The dipole moment μ_z of 5,6-dihydroxyindole from energy bounds alone

5,6-Dihydroxyindole, C₈H₇NO₂, has the SMILES Oc1cc2cc[nH]c2cc1O, whose order numbers its heavy atoms. It is held planar, with these (y, z) in Å: O1 (1.23, −2.90), C2 (0.65, −1.64), C3 (1.36, −0.45), C4 (0.65, 0.76), C5 (1.02, 2.15), C6 (−0.14, 2.88), N7 (−1.22, 2.02), C8 (−0.77, 0.72), C9 (−1.49, −0.48), C10 (−0.77, −1.66), O11 (−1.42, −2.87), H on O1 (2.20, −2.81), H on O11 (−0.73, −3.56). The other hydrogens lie on the outer bisectors, with C–H = 1.09 Å and N–H = 1.01 Å. Ĥ is the Coulomb Hamiltonian of 10 of its 14 valence π electrons (68 electrons in all are frozen) in 8 orbitals: π₃² π₄² π₅² π₆² π₇² of Hartree–Fock (RHF) in 6-31G, and the lowest 3 of the 4 virtual π combinations closest to the STO-3G space. Its rounded integrals define a finite-basis problem, not the continuum one. Energies are in mEh, with totals counted from E(RHF) = −510.976 Eh. The Fock levels are π₃ −546 (55% on O11), π₄ −441 (21% on C3), π₅ −383 (26% on C5), π₆ −296 (20% on C2), π₇ −274 (21% on C6), π₈ 200 (25% on C3), π₉ 249 and π₁₀ 332 (33% on C5). Percentages are uncertified weights of orbitals on atoms and, below, of vectors in excitations i → a of the RHF determinant (only the largest are listed).

ψ is the lowest of 1176 ¹A′ states (in Cs), and A is the dipole moment μ_z, Σqz over all charges q, about the centre of nuclear charge (in D). Operators are projected on these states. Enclose ⟨A⟩ in ψ from the concavity of the lowest energy of Ĥ + λA, using a sharp floor under the second level and these trial states, found anew at each λ in fixed orbitals: configuration interaction truncated by excitation rank. Bounds are rounded outwards. Widths are taken from the printed bounds; other table entries, intermediate steps and diagnostics use unrounded values.

As exceptions, the worked example's bounds on ⟨A⟩, its δ, each λ* and ratios quoted in the text come from the printed numbers. The Ritz bound U is rounded up, and Temple's L down.

Shell by shell, RHF gives −3.486 (frozen electrons) + 2×11.218 (π₃) + 2×0.338 (π₄) − 2×4.546 (π₅) − 2×1.207 (π₆) − 2×2.762 (π₇) ≈ 2.60. A's spectrum lies between A₋ = −68 and A₊ = 47. With ψ as a trial state, the lowest ¹A′ level of Ĥ + λ(A − 2.6) obeys E₀(λ) ≤ E₀(0) + λ(⟨A⟩ − 2.6). So ⟨A⟩ is enclosed by a Ritz bound U ≥ E₀(0) and Temple's L = E − σ²/(β − E) ≤ E₀(±λ), where E and σ are a trial state's mean energy and spread. β is the second level (at λ = 0, 34% π₆ → π₈) rounded down, and is proved by an untimed Cholesky factorization after lifting the lowest state. λ is in mEh per D.

CISDT (466 functions) has U = −52.2. At λ = 10, L = −70.84 − 52.113²/(179 + 70.84) ≈ −81.8, so ⟨A⟩ ≥ 2.6 + (−81.8 + 52.2)/10 ≈ −0.4. At λ = −10, L = −67.04 − 49.330²/(190 + 67.04) ≈ −76.6, so ⟨A⟩ ≤ 2.6 + (−52.2 + 76.6)/10 ≈ 5.1.
λ | E | σ | β | L | ⟨A⟩
−50 | −550.1 | 48.5 | −432 | −570.1 | ≤ 13.0
−20 | −117.8 | 37.7 | 79 | −125.0 | ≤ 6.3
−10 | −67.0 | 49.3 | 190 | −76.6 | ≤ 5.1
−5 | −55.4 | 53.2 | 209 | −66.2 | ≤ 5.4
−2 | −52.5 | 54.5 | 213 | −63.8 | ≤ 8.4
0 | −52.2 | 55.0 | 214 | −63.6 | –
2 | −53.2 | 55.1 | 212 | −64.7 | ≥ −3.7
5 | −57.2 | 54.6 | 204 | −68.7 | ≥ −0.7
10 | −70.8 | 52.1 | 179 | −81.8 | ≥ −0.4
20 | −127.9 | 43.3 | 59 | −138.0 | ≥ −1.7
50 | −726.3 | 80.8 | −648 | −809.8 | ≥ −12.6

Summed over excited states, the uncertified curvature −E₀″(0) is χ = 2×2.29²/319 (50% π₇ → π₈) + 2×2.95²/370 (41% π₇ → π₉) + 2×4.33²/380 (56% π₆ → π₉) + 2×4.42²/388 (17% π₅ → π₈) + … ≈ 0.322. If the uncertainty δ = U − L(0) = 11.4 and χ stayed constant, ±λ would give a width of 2δ/λ + χλ, which is least, 5.4, at λ* = √(22.8/0.322) ≈ 8.4. Of the actual 5.5, rounding aside, about 61% comes from curvature, 31% from the errors of L and the rest from the error of U.

For each trial space, trying round λ in a range set by λ*, the excitation gap and A's spread, and with the width in units of 0.189, the distance from RHF's 2.598 to the uncertified true 2.409:
trial | dimension | ms each | δ | λ* | best λ tried | lower | upper | width
RHF | 1 | <0.1 | 200 | 35 | ±10 | −26 | 30 | 300
CISD | 136 | 1 | 14 | 9.3 | ±10 | −1.4 | 5.9 | 39
CISDT | 466 | 10 | 11 | 8.4 | ±10 | −0.4 | 5.1 | 29
CISDTQ | 901 | 64 | 0.30 | 1.4 | ±1 | 1.94 | 2.87 | 4.9
CISDTQ5 | 1126 | 130 | 0.17 | 1.0 | ±1 | 2.08 | 2.74 | 3.5

From CISDT to CISDTQ5, δ shrinks 65-fold and the width 8.3-fold. Every interval contains the RHF value, 2.598, so the direction of the correlation shift is not decided. ⟨A⟩ is positive, as CISDTQ is the first to prove. Of the uncertified shift, −0.189, changes of occupation (chiefly π₆ −0.046, π₇ −0.057, π₈ +0.063, π₉ +0.044 and π₁₀ +0.040) supply −0.069. The other −0.120 is off-diagonal, A_pq times the density matrix, with its largest terms from π₆–π₉ (2×3.64×(−0.0111) ≈ −0.081), π₄–π₆ (2×4.84×(−0.00592) ≈ −0.057) and π₈–π₁₀ (2×5.86×(−0.00424) ≈ −0.050).